The mean radius and mean inverse square radius of a donor at the centre of a harmonic dot, for l = 3

One particle moves in the 3D continuum with H = −½∇² + V, where V = −1/r + 2r². Its lowest state with angular momentum l = 3 is ψ, with energy E₀. Enclose the mean radius ⟨r⟩ and the mean inverse square radius ⟨1/r²⟩, using trial functions that are r³ exp(−κr) times a polynomial of n terms. Bounds are rounded outwards. Widths are taken from the printed bounds; other table entries, intermediate steps and diagnostics use unrounded values.

The bound τ is rounded up, except where it multiplies another number. The table's energies E and the margin after “within” are rounded up too.

As r² is convex in 1/r, it lies above its tangent at r = 3/2, 27/4 − 27/(4r). So V ≥ 27/2 − 29/(2r), and the second l = 3 level is at least β = 27/2 − (29/2)²/50 = 1859/200 = 9.295.

Take the radial trial function φ = (1 − 5r)g, with g = r³ exp(−4r). Averages over the density g²r² are [rᵏ] = (k + 8)!/(40320×8ᵏ). Hφ = hg, with h = 35/r − 103 + 40r + 2r² − 10r³. The squared norm is 1 − 45/4 + 1125/32 = 797/32, while [(1 − 5r)h] = 35 − 278 + 4995/8 − 4455/16 − 2475/64 + 37125/256 = 53577/256 ≈ 209.285 and [h²] ≈ 1792.89. So E ≈ 8.4029, which before rounding leaves the variance σ² ≈ 1.3765. By Temple and Eckart, φ's angle to ψ has tan θ ≤ τ = σ/(β − E) = 1.1733/0.89208 ≈ 1.32.

A small angle alone does not bound an unbounded A. But expanding ⟨ψ|A|φ⟩ about either state shows that their means differ by at most τ(Δ + Δ_ψ), where Δ and Δ_ψ are the standard deviations of A in φ and ψ. For A = r, φ has ⟨A⟩ = 9063/6376 ≈ 1.421 and ⟨A²⟩ = 27945/12752, so Δ = 0.4135. The gap limits ψ's spread: Aψ's excited part has the energy ½⟨A′²⟩, so Δ_ψ² ≤ ⟨A′²⟩/(2(β − E)) ≤ 0.7487². So ⟨A⟩ ≤ 1.421 + 1.315×(0.4135 + 0.7487) ≈ 2.950. From below, A ≥ 0 is enough (Weinhold): ⟨A⟩ ≥ ⟨ψ|A|φ⟩²/1.421 ≥ (1.421 − 1.315×0.4135)²/(1.421(1 + τ²)) ≈ 0.1984.

For A = 1/r², Hardy's inequality for l = 3 gives A ≤ 8T/49. For l = 3, the kinetic energy T obeys T/2 − 1/r ≥ −1/16, so T ≤ 2(H + 1/16). The error δ = φ − ψ cos θ has ‖δ‖² ≤ τ²/(1 + τ²) = 0.634 and, by Temple, ⟨δ|H − E₀|δ⟩ = E − E₀ ≤ σ²/(β − E) = 1.544. So ⟨δ|T|δ⟩ ≤ 2(1.54 + 0.634×8.465) ≈ 13.9. In φ, ⟨A⟩ = 3616/5579 ≈ 0.6481, and since √⟨A⟩ is a norm, cos θ √⟨A⟩ in ψ is within 1.51 of 0.8051. That gives [0.0, 14.6].

Each row takes the round κ with the least τ, in a range set by a numerical estimate of ⟨r⟩, with round coefficients up to n = 2 and Ritz vectors beyond, all evaluated in exact rationals. The times leave out the search:
n | κ | ms | E | σ | τ | ⟨r⟩ in φ | in ψ | ⟨1/r²⟩ in φ | in ψ
1 | 3 | 0.3 | 8.75000 | 2.21 | 4.06 | 1.500 | [0.00, 7.42] | 0.6429 | [0, 177]
2 | 4 | 0.5 | 8.40292 | 1.17 | 1.32 | 1.421 | [0.19, 2.95] | 0.6481 | [0.0, 14.6]
3 | 9/2 | 1 | 8.34395 | 0.937 | 0.985 | 1.450 | [0.39, 2.56] | 0.6046 | [0.00, 8.39]
4 | 11/2 | 2 | 8.27954 | 0.445 | 0.438 | 1.435 | [0.95, 1.91] | 0.6009 | [0.00, 2.63]
6 | 11/2 | 3 | 8.26258 | 0.166 | 0.161 | 1.428 | [1.28, 1.60] | 0.6006 | [0.24, 1.14]
8 | 13/2 | 3 | 8.26203 | 0.0480 | 0.0465 | 1.428 | [1.392, 1.477] | 0.6004 | [0.481, 0.735]
12 | 13/2 | 9 | 8.26193 | 0.00244 | 0.00237 | 1.4279 | [1.4263, 1.4305] | 0.6004 | [0.594, 0.607]

The last intervals are 0.29% and 2.2% of their middles wide. Finite differences (uncertified) give ⟨r⟩ = 1.428 and ⟨1/r²⟩ = 0.6004, and the rest of the spectrum from 12.3, so β keeps 26% of the gap. The worked φ's true tan θ is 0.13, against 1.4. For ⟨r⟩, the true Δ_ψ is 0.346, against the last row's bound of 0.696.